An electron in a layer with an electric field and Robin walls: Temple and Lehmann bounds

In effective atomic units, H = −½ d²/dz² + ½z acts in the 1D continuum region 0 < z < 4, with ∂ψ/∂z = ½ψ at z = 0 and ∂ψ/∂z = −½ψ at z = 4. The electric force is 0.5, towards the left wall. Enclose E, the second level.

Bounds, including intermediate ones, are rounded outwards (lower ones down, upper ones up). Gaps and percentages come from the printed numbers.

If E < ρ ≤ E₃, the third level, then (H − E)(H − ρ) ≥ 0. That gives Temple's E ≥ ⟨H⟩ − variance/(ρ − ⟨H⟩) whenever ⟨H⟩ < ρ. Since ½z ≥ 0, and the third level without it is at least 1.466, E₃ ≥ 1.466. For a higher floor, a polynomial with two nodes whose local energy Hψ/ψ is proved to exceed 2.572 shows that E₃ does too. Rounding down, take ρ = 2.57.

Put z = 4x and write ψ = f(x). On 0 < x < 1,
  Hf = [−f″ + 64x f]/32.
The measure is dx, and f needs f′(0) = 2f(0) and f′(1) = −2f(1). The first three basis functions are
  f₁ = 1 + 2x − 2x²,  Hf₁ = 1/8 + 2x + 4x² − 4x³
  f₂ = 5x² − 4x³,  Hf₂ = −5/16 + (3/4)x + 10x³ − 8x⁴
  f₃ = 6x³ − 5x⁴,  Hf₃ = −(9/8)x + (15/8)x² + 12x⁴ − 10x⁵
i, j | ⟨fᵢ, fⱼ⟩ | ⟨fᵢ, Hfⱼ⟩ | ⟨Hfᵢ, Hfⱼ⟩
1, 1 | 9/5 | 59/30 | 3541/1344
1, 2 | 9/10 | 533/420 | 27793/13440
2, 2 | 13/21 | 579/560 | 30403/16128
1, 3 | 139/210 | 1697/1680 | 10117/5760
2, 3 | 1/2 | 8917/10080 | 27491/16128
3, 3 | 53/126 | 1327/1680 | 15933/9856

The 2×2 secular equation 107352ε² − 280210ε + 149203 = 0 has roots 0.74525 and 1.8650 (rounded up), so E ≤ 1.8650. Lehmann's vector, which maximizes the Temple bound, is near
  f = f₁ − 4f₂ = 1 + 2x − 22x² + 16x³,
  Hf = 11/8 − x + 4x² − 44x³ + 32x⁴,
with ⟨H⟩ = 1755/946 ≈ 1.855 and variance 0.1663. Subtracting 0.1663/0.715 ≈ 0.233 gives E ≥ 1.622.
The 3×3 secular equation ε³ − 5.11055ε² + 7.68337ε − 3.22559 ≈ 0 has roots 0.70424, 1.6801 and 2.7263 (rounded up), so E ≤ 1.6801. Lehmann's vector is near
  f = 2f₁ − 11f₂ + 6f₃ = 2 + 4x − 59x² + 80x³ − 30x⁴,
  Hf = 59/16 − 11x + (77/4)x² − 118x³ + 160x⁴ − 60x⁵,
with ⟨H⟩ = 21911/12656 ≈ 1.73127 and variance 0.055505. Subtracting 0.055505/0.83873 ≈ 0.06618 gives E ≥ 1.6650.

More polynomials close the gap, which is given relative to Δ = E₃ − E ≈ 0.901:
functions | Ritz upper | Temple with Ritz's vector | Lehmann lower | gap/Δ | seconds
2 | 1.87 | 1.61 | 1.62 | 0.28 | 0.003
3 | 1.681 | 1.643 | 1.666 | 0.017 | 0.005
4 | 1.6751 | 1.6505 | 1.6697 | 0.0060 | 0.005
5 | 1.67229 | 1.66556 | 1.67148 | 9.0e-4 | 0.006
7 | 1.671649 | 1.671565 | 1.671608 | 4.6e-5 | 0.009
9 | 1.671645889 | 1.671645850 | 1.671645863 | 2.9e-8 | 0.01

The lower bound that each floor gives, with three functions:
floor | ρ | Lehmann
potential's minimum | 1.466 | no bound
local energy | 2.572 | 1.6668
At ρ = 2.57, raising the lower bound from 1.666 to 1.671645863 closes 38% of the 3-function gap.

Local-energy bounds on the same level as the outer wall moves:
outer wall's z | lower | upper
2.8 | 1.73561 | 1.73562
3.6 | 1.66446 | 1.66447
4 | 1.67164 | 1.67165
5.2 | 1.69483 | 1.69484
Enlarging the cavity from 3.6 to 4 raises the level, which couldn't happen with ψ = 0 on that wall.